Ground state of 5 logarithmic charges on the interval (−2, 3) beside 3 fixed charges

5 classical unit charges move on the interval (−2, 3), with the pair energy −ln|x − x′|. Each also has the energy U(x) = −2 ln|x + 2| − (3/2) ln|x| − (1/2) ln|x − 3|, from a charge 2 fixed at −2, a charge 3/2 fixed at 0 and a charge 1/2 fixed at 3. Find the lowest energy E₀, and how many charges lie on each side of 0.

Bounds, including the cost of any other n, are rounded outwards (lower ones down, upper ones up). Gaps come from the printed bounds.

With the order fixed, and the number n of charges left of 0, every term is convex, so the energy lies above its tangent plane and a stationary point is that sector's minimum. Following Stieltjes, let y = Π(x − x_i). The force on x_i from the other mobile charges is y″/(2y′), and must equal U′ = −2/(x + 2) − (3/2)/x − (1/2)/(x − 3). So (x³ − x² − 6x)y″ + (8x² − 13x − 18)y′ vanishes at all 5 zeros of y, and is a multiple of y. The leading power fixes the factor as 60x + λ, with λ still free.

Moving 60xy to the left leaves a tridiagonal eigenvalue problem for λ:
1 ↦ −60x
x ↦ −52x² − 13x − 18
x² ↦ −42x³ − 28x² − 48x
x³ ↦ −30x⁴ − 45x³ − 90x²
x⁴ ↦ −16x⁵ − 64x⁴ − 144x³
x⁵ ↦ −85x⁵ − 210x⁴
The leading minors of λ minus this matrix, by the three-term recursion, are
λ
λ² + 13λ − 1080
λ³ + 41λ² − 3212λ − 30240
λ⁴ + 86λ³ − 5147λ² − 223920λ + 2721600
λ⁵ + 150λ⁴ − 3963λ³ − 730448λ² + 2266560λ + 304819200
λ⁶ + 235λ⁵ + 5427λ⁴ − 1356263λ³ − 42527600λ² + 1249848000λ + 16765056000

The last has 6 real roots. Each gives a y with a different n, as isolating its zeros in interval arithmetic shows, so every sector is covered. Σx and E use the unrounded zeros.
λ | Σx | zeros | n | E, at least
−160.634 | −4.727 | −1.698, −1.341, −0.935, −0.539, −0.214 | 5 | 4.0206
−102.906 | −1.119 | −1.633, −1.205, −0.733, −0.306, 2.757 | 4 | −7.3575
−53.145 | 1.991 | −1.547, −1.024, −0.468, 2.183, 2.846 | 3 | −14.4870
−10.833 | 4.635 | −1.428, −0.763, 1.554, 2.391, 2.882 | 2 | −18.0965
26.81 | 6.988 | −1.236, 0.992, 1.831, 2.498, 2.902 | 1 | −18.650999
65.708 | 9.419 | 0.602, 1.314, 2.012, 2.575, 2.917 | 0 | −16.1758
Each sector attains its E, so −18.650999 ≤ E₀ ≤ −18.650998, with n = 1. Any other n costs at least 0.55 more. For n = 1, y ≈ x⁵ − 6.988x⁴ + 14.15x³ − 0.2391x² − 24.24x + 16.28.

Cluster bounds, for comparison. Averaging over all subsets of m charges, E is 20/(m(m − 1)) times the mean energy of a subset in the weaker field tU, with t = (m − 1)/4. The same equation gives a subset's minimum. The last column is the gap per pair, relative to the unit coupling.
m | t | best positions | minimum | factor | lower bound | gap
2 | 1/4 | −1.173, 2.748 | −2.49544 | 10 | −24.955 | 63%
3 | 1/2 | −1.212, 1.691, 2.842 | −6.53813 | 10/3 | −21.794 | 31%
4 | 3/4 | −1.228, 1.228, 2.257, 2.881 | −11.95414 | 5/3 | −19.924 | 13%